Testing whether energies add for a cubic potential in three dimensions

(a) A particle in three dimensions has H = −∇² + V with V = r³/4 − 2r² − r/4 (ħ²/2m = 1). E₀ is its lowest energy with angular momentum ℓ = 1. Writing ψ = rYf(r), with Y a spherical harmonic, makes f a radial function in 5 dimensions, with ∇²f = f″ + 4f′/r and weight r⁴. Let e₁ and e₂ be the corresponding energies with V replaced by V₁ = r³/8 − r/4 and by V₂ = r³/8 − 2r². Prove or refute the claim E₀ ≥ e₁ + e₂.
(b) As in (a), with V = r³/2 − 2r² − r/4, V₁ = r³/4 − 2r² and V₂ = r³/4 − r/4.

Bounds are rounded outwards (lower ones down, upper ones up). Percentages and bounds on e₁ + e₂ come from the rounded numbers as printed.

(a) Adding the two Hamiltonians counts the kinetic energy twice, so the claim is not automatic. For real W(r), integrating ‖f′ + Wf‖² by parts gives H = A†A + U, with A = d/dr + W and U = V + div W − W², where div W = W′ + 4W/r (it is enough to treat f that vanish near r = 0). As A†A ≥ 0, H ≥ inf U, and a number lies under U if the difference can be written with no negative term.

For V₁. The state f = e^(−a²r²/2) has ⟨rⁿ⁺²⟩/⟨rⁿ⟩ = (n + 5)/(2a²) and ⟨r⟩ = 8/(3√π·a), and kinetic energy 5a²/2. So ⟨H⟩ = 5a²/2 + 1/(√π·a³) − 2/(3√π·a), which has a minimum near a = 0.782, and a = 3/4 gives e₁ ≤ 45/32 + 64/(27√π) − 8/(9√π) < 2.25.

For V₂. Take f = φ = r^(119/2) e^(−6r), so that f′/φ = 119/(2r) − 6. Averaging over the normalized φ², ⟨rⁿ⁺¹⟩/⟨rⁿ⟩ = (n + 124)/12, so ⟨1/r²⟩ = 24/2501, ⟨1/r⟩ = 4/41, ⟨r²⟩ = 3875/36 and ⟨r³⟩ = 27125/24. Then
  kinetic = ⟨36 − 714/r + 14161/(4r²)⟩ = 36 − 2856/41 + 84966/2501 = 786/2501
  potential = ⟨r³/8 − 2r²⟩ = 27125/192 − 3875/18 = −42625/576
and e₂ ≤ 786/2501 − 42625/576 < −73.68.

For V. With W = ar, U = r³/4 − (a² + 2)r² − r/4 + 5a, and inf U is largest near a = 0.0852. For W = r/5,
  div W = 1 and W² = r²/25
  U = r³/4 − 51r²/25 − r/4 + 1
  U + 41/2 = r³/4 − 51r²/25 − r/4 + 43/2 = (r − 11/2)²(r/4 + 159/224) + (1/5600)(r − 25/2)² ≥ 0
so E₀ ≥ −41/2 = −20.5.

So e₁ + e₂ ≤ −71.43 < −20.50 ≤ E₀, and the claim is true here. Numerically (uncertified) e₁ ≈ 2.217, e₂ ≈ −74.422 and E₀ ≈ −18.811, so the sum is off by 3583% of the height above the bottom of the well (1.49).

(b) For V₁. Take f = φ = r³⁸ e^(−15r/2), so that f′/φ = 38/r − 15/2. Averaging over the normalized φ², ⟨rⁿ⁺¹⟩/⟨rⁿ⟩ = (n + 81)/15, so ⟨1/r²⟩ = 45/1264, ⟨1/r⟩ = 3/16, ⟨r²⟩ = 738/25 and ⟨r³⟩ = 20418/125. Then
  kinetic = ⟨225/4 − 570/r + 1444/r²⟩ = 225/4 − 855/8 + 16245/316 = 495/632
  potential = ⟨r³/4 − 2r²⟩ = 10209/250 − 1476/25 = −4551/250
and e₁ ≤ 495/632 − 4551/250 < −17.42.

For V₂. The state f = e^(−a²r²/2) has ⟨rⁿ⁺²⟩/⟨rⁿ⟩ = (n + 5)/(2a²) and ⟨r⟩ = 8/(3√π·a), and kinetic energy 5a²/2. So ⟨H⟩ = 5a²/2 + 2/(√π·a³) − 2/(3√π·a), which has a minimum near a = 0.907, and a = 7/8 gives e₂ ≤ 245/128 + 1024/(343√π) − 16/(21√π) < 3.17.

For V. With W = ar, U = r³/2 − (a² + 2)r² − r/4 + 5a, and inf U is largest near a = 0.307. For W = r/2,
  div W = 5/2 and W² = r²/4
  U = r³/2 − 9r²/4 − r/4 + 5/2
  U + 41/8 = r³/2 − 9r²/4 − r/4 + 61/8 = (r − 3)²(r/2 + 5/8) + (1/8)(r − 4)² ≥ 0
so E₀ ≥ −41/8 > −5.13.

So e₁ + e₂ ≤ −14.25 < −5.13 ≤ E₀, and the claim is true here. Numerically (uncertified) e₁ ≈ −17.485, e₂ ≈ 3.143 and E₀ ≈ −3.658, so the sum is off by 607% of the height above the bottom of the well (1.76).